Two electrons in an elliptic quantum dot

Two electrons in a trap with frequencies 1 and 1.8 have the relative Hamiltonian H = p² + ¼[x² + 3.24y²] + λ/r on ℝ², in oscillator units, with λ = 20. E₁ ≤ E₂ ≤ … are its triplet levels that are odd in x and even in y.

Bounds, including ρ, are rounded outwards (lower ones down, upper ones up). Gaps come from the printed numbers.

At λ = 0, the levels (i + ½) + 1.8(j + ½), with i odd and j even, begin with 2.4 at (1, 0), 4.4 at (3, 0), 6 at (1, 2), 6.4 at (5, 0), 8 at (3, 2), 8.4 at (7, 0), 9.6 at (1, 4), 10 at (5, 2), 10.4 at (9, 0), 11.6 at (3, 4) and 12 at (7, 2). The tangent 20/r ≥ 30/3.5 − 10r²/3.5³ takes 0.9329 off each squared trap frequency, leaving modes 0.2590 and 1.5189. So E₁ ≥ 9.719 from 8.5714 + 1.5 × 0.2590 + 0.5 × 1.5189 and E₂ ≥ 10.237 from 8.5714 + 3.5 × 0.2590 + 0.5 × 1.5189.

Trial functions are rᵏ cos lθ exp(−0.325r²), with θ the angle from the x axis and |l| ≤ k ≤ D. H sends rᵏ to (l² − k²)rᵏ⁻² + λrᵏ⁻¹ + (1.3k + 1.3)rᵏ + (0.3875 − 0.56 cos²θ)rᵏ⁺², and between l = 1, 3 and 5, cos²θ has diagonal 3/4, 1/2, 1/2 and couplings 1/4 and 1/4.

Levels rise with λ, and if Eₙ₊₁ ≥ ρ, a state with mean η < ρ and variance σ² proves Eₙ ≥ η − σ²/(ρ − η). So start from E₁₁ ≥ 12, and raise λ while the Ritz value of E₁₀ (D = 28) stays under that.
λ | Ritz values just below η | η − σ²/(ρ − η) | from here on
1 | 8.83, 10.02, 10.36, 10.80 | 11.9542 − (9.9×10⁻¹²)/(12 − 11.9542) | E₁₀ ≥ 11.954
3.5 | 9.34, 9.88, 11.00, 11.23 | 11.78804 − (8.48×10⁻¹⁰)/(11.954 − 11.78804) | E₉ ≥ 11.788
4.5 | 8.44, 9.70, 10.29, 11.36 | 11.5865 − (3.1×10⁻¹¹)/(11.788 − 11.5865) | E₈ ≥ 11.586
5 | 8.19, 8.65, 9.88, 10.49 | 11.5308 − (2.8×10⁻¹¹)/(11.586 − 11.5308) | E₇ ≥ 11.53
7.5 | 7.85, 9.16, 9.66, 10.74 | 11.4486 − (1.1×10⁻¹⁰)/(11.53 − 11.4486) | E₆ ≥ 11.448
9 | 6.77, 8.43, 9.71, 10.22 | 11.2489 − (1.0×10⁻¹²)/(11.448 − 11.2489) | E₅ ≥ 11.248
11.5 | 7.68, 9.35, 10.59 | 11.1128 − (1.0×10⁻¹¹)/(11.248 − 11.1128) | E₄ ≥ 11.112
12.5 | 8.03, 9.69 | 10.9357 − (2.9×10⁻¹³)/(11.112 − 10.9357) | E₃ ≥ 10.935
16 | 9.17 | 10.8472 − (8.1×10⁻¹³)/(10.935 − 10.8472) | E₂ ≥ 10.847

At λ = 20, take ρ = 10.847. The same inequality, Temple's, now bounds E₁ from the unrounded η and σ². E₁'s gap is relative to its Coulomb shift 7.99.
D | functions | E₁ | σ² for E₁ | gap | time
4 | 6 | [−5036.19, 10.85] | 2.8 | 63167% | 7 ms
6 | 12 | [9.00, 10.47] | 0.56 | 18% | 8 ms
8 | 20 | [10.22, 10.40] | 0.078 | 2.3% | 10 ms
12 | 42 | [10.3854, 10.3868] | 0.00057 | 0.018% | 20 ms
16 | 72 | [10.3866703, 10.3866755] | 2.3×10⁻⁶ | 6.5×10⁻⁵% | 40 ms
24 | 156 | [10.386675318, 10.386675319] | 1.5×10⁻¹¹ | 1.3×10⁻⁸% | 90 ms
Neither 4.4 nor 10.237 could have served as Temple's ρ for E₁. E₁'s trial state has weights 0.6904, 0.2559, 0.0475, 0.0056, 0.0005 in l = 1, 3, 5, 7, 9, and under 0.0001 in each other l.